Squares of differential operators for a quartic dispersion

(a) On the line, with p = −i d/dx, let H = p⁴ + 2px²p − 3p² + (1/2)x⁴ + (1/2)x². Enclose E₀, the infimum of ⟨H⟩.
(b) As in (a), with H = p⁴ + 2px²p − 3p² + (1/2)x⁴ + 2x².
(c) As in (a), with H = p⁴ + 2px²p − 3p² + (1/2)x⁴ + 6x².

Bounds are rounded outwards (lower ones down, upper ones up). Gaps and percentages come from the rounded numbers as printed.

(a) H is real, so take ψ real. Products are reduced by parts: ∫fψψ′ = −½∫f′ψ², ∫fψ′ψ″ = −½∫f′ψ′² and ∫fψψ″ = ∫(½f″ψ² − fψ′²).

The squares
  ‖ψ″ − (7/10)x²ψ + (33/20)ψ‖² = ⟨p⁴ + (7/5)px²p − (33/10)p² + (49/100)x⁴ − (231/100)x² + 529/400⟩
  (1/100)‖x²ψ + (1/2)ψ‖² = ⟨(1/100)x⁴ + (1/100)x² + 1/400⟩
  (3/5)‖xψ′‖² = ⟨(3/5)px²p⟩
  (3/10)‖ψ′ + 3xψ‖² = ⟨(3/10)p² + (27/10)x² − 9/10⟩
  (1/10)‖xψ‖² = ⟨(1/10)x²⟩
add up to ⟨H + 17/40⟩, so E₀ ≥ −17/40 = −0.425.

Mixing xψ′ into the squares does better:
  ‖ψ″ + (7/10)x²ψ + (11/6)xψ′ + (4/3)ψ‖² = ⟨p⁴ + (353/180)px²p − (9/2)p² + (49/100)x⁴ − (119/60)x² + 11/15⟩
  (1/100)‖x²ψ + (5/3)xψ′‖² = ⟨(1/36)px²p + (1/100)x⁴ − (1/20)x²⟩
  (1/90)‖xψ′ − ψ‖² = ⟨(1/90)px²p + 1/45⟩
  (3/2)‖ψ′ + (58/45)xψ‖² = ⟨(3/2)p² + (1682/675)x² − 29/15⟩
  (28/675)‖xψ‖² = ⟨(28/675)x²⟩
These add up to ⟨H − 53/45⟩, so E₀ ≥ 53/45 > 1.1777.

The state e^(−2x²/3) has ⟨p⁴⟩ = 4/3, ⟨px²p⟩ = 3/4, ⟨p²⟩ = 2/3, ⟨x⁴⟩ = 27/64 and ⟨x²⟩ = 3/8, so E₀ ≤ 4/3 + 3/2 − 2 + 27/128 + 3/16 = 473/384 < 1.2318.

So 1.1777 ≤ E₀ ≤ 1.2318, a gap of 2.2% of the height above the least value of H's Weyl symbol (2.48). Numerically (uncertified) E₀ ≈ 1.23138. On the same scale the lower bounds −0.4250 and 1.1777 miss it by 67% and 2.2%, and the upper by 0.017%.

(b) The squares
  ‖ψ″ − (7/10)x²ψ + (17/10)ψ‖² = ⟨p⁴ + (7/5)px²p − (17/5)p² + (49/100)x⁴ − (119/50)x² + 149/100⟩
  (1/100)‖x²ψ − ψ‖² = ⟨(1/100)x⁴ − (1/50)x² + 1/100⟩
  (3/5)‖xψ′‖² = ⟨(3/5)px²p⟩
  (2/5)‖ψ′ + (13/4)xψ‖² = ⟨(2/5)p² + (169/40)x² − 13/10⟩
  (7/40)‖xψ‖² = ⟨(7/40)x²⟩
add up to ⟨H + 1/5⟩, so E₀ ≥ −1/5 = −0.2.

Mixing xψ′ into the squares does better:
  ‖ψ″ + (7/10)x²ψ + (11/6)xψ′ + (43/30)ψ‖² = ⟨p⁴ + (353/180)px²p − (47/10)p² + (49/100)x⁴ − (553/300)x² + 62/75⟩
  (1/100)‖x²ψ + (5/3)xψ′ − (1/3)ψ‖² = ⟨(1/36)px²p + (1/100)x⁴ − (17/300)x² + 1/150⟩
  (1/90)‖xψ′ + ψ‖² = ⟨(1/90)px²p⟩
  (17/10)‖ψ′ + (77/51)xψ‖² = ⟨(17/10)p² + (5929/1530)x² − 77/30⟩
  (19/765)‖xψ‖² = ⟨(19/765)x²⟩
These add up to ⟨H − 26/15⟩, so E₀ ≥ 26/15 > 1.733.

The state e^(−3x²/4) has ⟨p⁴⟩ = 27/16, ⟨px²p⟩ = 3/4, ⟨p²⟩ = 3/4, ⟨x⁴⟩ = 1/3 and ⟨x²⟩ = 1/3, so E₀ ≤ 27/16 + 3/2 − 9/4 + 1/6 + 2/3 = 85/48 < 1.771.

So 1.733 ≤ E₀ ≤ 1.771, a gap of 1.3% of the height above the least value of H's Weyl symbol (3.02). Numerically (uncertified) E₀ ≈ 1.7658. On the same scale the lower bounds −0.200 and 1.733 miss it by 65% and 1.1%, and the upper by 0.17%.

(c) The squares
  ‖ψ″ − (11/16)x²ψ + (15/8)ψ‖² = ⟨p⁴ + (11/8)px²p − (15/4)p² + (121/256)x⁴ − (165/64)x² + 137/64⟩
  (7/256)‖x²ψ − (6/7)ψ‖² = ⟨(7/256)x⁴ − (3/64)x² + 9/448⟩
  (5/8)‖xψ′‖² = ⟨(5/8)px²p⟩
  (3/4)‖ψ′ + (10/3)xψ‖² = ⟨(3/4)p² + (25/3)x² − 5/2⟩
  (7/24)‖xψ‖² = ⟨(7/24)x²⟩
add up to ⟨H − 19/56⟩, so E₀ ≥ 19/56 > 0.339.

Mixing xψ′ into the squares does better:
  ‖ψ″ + (11/16)x²ψ + (29/16)xψ′ + (27/16)ψ‖² = ⟨p⁴ + (489/256)px²p − (83/16)p² + (121/256)x⁴ − (363/256)x² + 149/128⟩
  (7/256)‖x²ψ + (1/7)xψ′ + ψ‖² = ⟨(1/1792)px²p + (7/256)x⁴ + (11/256)x² + 3/128⟩
  (5/56)‖xψ′ + (7/10)ψ‖² = ⟨(5/56)px²p − 3/160⟩
  (35/16)‖ψ′ + (64/35)xψ‖² = ⟨(35/16)p² + (256/35)x² − 4⟩
  (17/280)‖xψ‖² = ⟨(17/280)x²⟩
These add up to ⟨H − 453/160⟩, so E₀ ≥ 453/160 > 2.831.

The state e^(−5x²/6) has ⟨p⁴⟩ = 25/12, ⟨px²p⟩ = 3/4, ⟨p²⟩ = 5/6, ⟨x⁴⟩ = 27/100 and ⟨x²⟩ = 3/10, so E₀ ≤ 25/12 + 3/2 − 5/2 + 27/200 + 9/5 = 1811/600 < 3.019.

So 2.831 ≤ E₀ ≤ 3.019, a gap of 4.4% of the height above the least value of H's Weyl symbol (4.23). Numerically (uncertified) E₀ ≈ 2.9807. On the same scale the lower bounds 0.339 and 2.831 miss it by 62% and 3.5%, and the upper by 0.91%.